Quantum bond vibrations in tetracene, C₁₈H₁₂

In a Su–Schrieffer–Heeger model without Coulomb terms, 18 π electrons in all, each of spin ½, move on 18 carbon atoms, bonded along 1–2–3–4–5–6–7–8–9–10–11–12–13–14–15–16–17–18–1, 4–17, 6–15, 8–13. The one-electron matrix h has −t on each of the 21 bonds, and each t is the coordinate of its own untruncated oscillator, with the potential (t − 1)²/κ and the quantum ω. In units of an unstrained bond's hopping, κ = 0.4 and ω = 0.2. Enclose the ground energy E, counted from the free oscillators' zero-point energy.

Bounds are rounded outwards (lower ones down, upper ones up), and both terms of a bond's energy are rounded so as to lower it. The tables' gaps come from the printed numbers.

At t = 1, det(x + h) = (x − 1)(x + 1)(x⁴ + 2x³ − 2x² − 3x + 1)(x⁴ − 2x³ − 2x² + 3x + 1)(x⁴ + 2x³ − 4x² − 5x + 5)(x⁴ − 2x³ − 4x² + 5x + 5). The occupied Hückel levels are −2.467, −2.194, −1.777, −1.467, −1.295, −1.194, −1.000, −0.777, −0.295, which before rounding give −24.931. A Lewis structure that doubles 1–18, 2–3, 4–17, 5–6, 7–8, 9–10, 11–12, 13–14, 15–16, at t = 1.4, gives E ≤ −9·2.4 = −21.6.

At any geometry the electrons' energy is at least −tr|X|, with X = h − μ, and tr|X| ≤ tr(A + XA⁻¹X)/2 for every matrix A > 0. That is quadratic in the t's, so H lies above a set of softened harmonic oscillators. For μ = 0 and a diagonal A, each atom adds −A/2. A bond gains −ct², with c the mean of 1/A on its two atoms, and its ground energy is −c/(1 − κc) + (ω/2)(√(1 − κc) − 1).
A = 1.9, as in McClelland's bound, gives E ≥ −18·0.95 − 21(0.6667 + 0.0112) = −31.3359. Better, take A = 1.8 on the twelve atoms with two bonds and 2.2 on the six atoms with three bonds:
six bonds of type 2–2: c = 5/9, 1 − κc = 7/9, energy −0.7143 − 0.0119
twelve bonds of type 2–3: c = 50/99, 1 − κc = 79/99, energy −0.633 − 0.0107
three bonds of type 3–3: c = 5/11, 1 − κc = 9/11, energy −0.5556 − 0.0096
So E ≥ −(12·1.8 + 6·2.2)/2 − 6·0.7262 − 12·0.6437 − 3·0.5652 = −31.1772.

From above, relaxing the bonds to t = 1 + κp, with p the bond order, moves the levels to −3.03, −2.70, −2.20, −1.84, −1.62, −1.50, −1.20, −1.00, −0.41, at an elastic cost of 3.040. From the unrounded levels, that determinant gives E ≤ −27.960, and mixing in states with one phonon and one electron–hole pair gives E ≤ −28.044 (30 ms). The unrounded levels' HOMO–LUMO gap goes from 0.590 to 0.815. The tables give upper minus lower bound relative to the upper bound's gain over Hückel, here 3.113. The choice A = |X|, with μ at the Fermi level, makes the inequality exact at one geometry. At the relaxed one its diagonal is 1.67, 1.67, 1.61, 1.97, 1.51, 1.98, 1.51, 1.97, 1.61, 1.67, 1.67, 1.61, 1.97, 1.51, 1.98, 1.51, 1.97, 1.61. The first two rows are worked above, and each later bound is a separate certificate with a full matrix A.
A | E ≥ | gap
a number | −31.3359 | 106%
by number of bonds | −31.1772 | 101%
|X| with every t ≈ 1.24 | −28.364 | 10%
|X| at the relaxed geometry | −28.323 | 9.0%
optimized (5 ms) | −28.313 | 8.6%

At the relaxed geometry the comparison potential touches the true one and is convex, so for classical nuclei that geometry is the global minimum (to 10⁻⁶ in energy). The optimized A leaves frequencies of 0.76 to 0.90 times ω. Against the determinant it loses 0.353, 2.5% of that in the potential's minimum and 97.5% in zero-point energy, while the phonon admixture gains 0.084. Uncertified:
bonds | Hückel p | relaxed t | mean t in the lower bound
1–2, 10–11 | 0.58 | 1.22 | 1.22
1–18, 2–3, 9–10, 11–12 | 0.74 | 1.31 | 1.30
3–4, 8–9, 12–13, 17–18 | 0.53 | 1.20 | 1.21
4–5, 7–8, 13–14, 16–17 | 0.62 | 1.25 | 1.25
4–17, 8–13 | 0.48 | 1.19 | 1.19
5–6, 6–7, 14–15, 15–16 | 0.58 | 1.23 | 1.23
6–15 | 0.46 | 1.18 | 1.18

one change | range of relaxed t | E ≥, relaxed A | E ≥, optimized A | E ≤ | gap
ω = 0.03 | as above | −28.016 | −28.015 | −27.974 | 1.3%
ω = 0.3 | as above | −28.504 | −28.483 | −28.080 | 13%
ω = 0.5 | as above | −28.866 | −28.813 | −28.144 | 21%
ω = 1 | as above | −29.771 | −29.593 | −28.272 | 40%
κ = 0.1 | 1.05 to 1.07 | −25.788 | −25.787 | −25.711 | 9.7%
κ = 0.2 | 1.09 to 1.15 | −26.638 | −26.635 | −26.490 | 9.3%
κ = 0.3 | 1.14 to 1.23 | −27.483 | −27.477 | −27.267 | 9.0%
κ = 1.2 | 1.54 to 1.98 | −34.948 | −34.910 | −34.264 | 6.9%
κ = 1.5 | 1.63 to 2.26 | −37.414 | −37.367 | −36.612 | 6.5%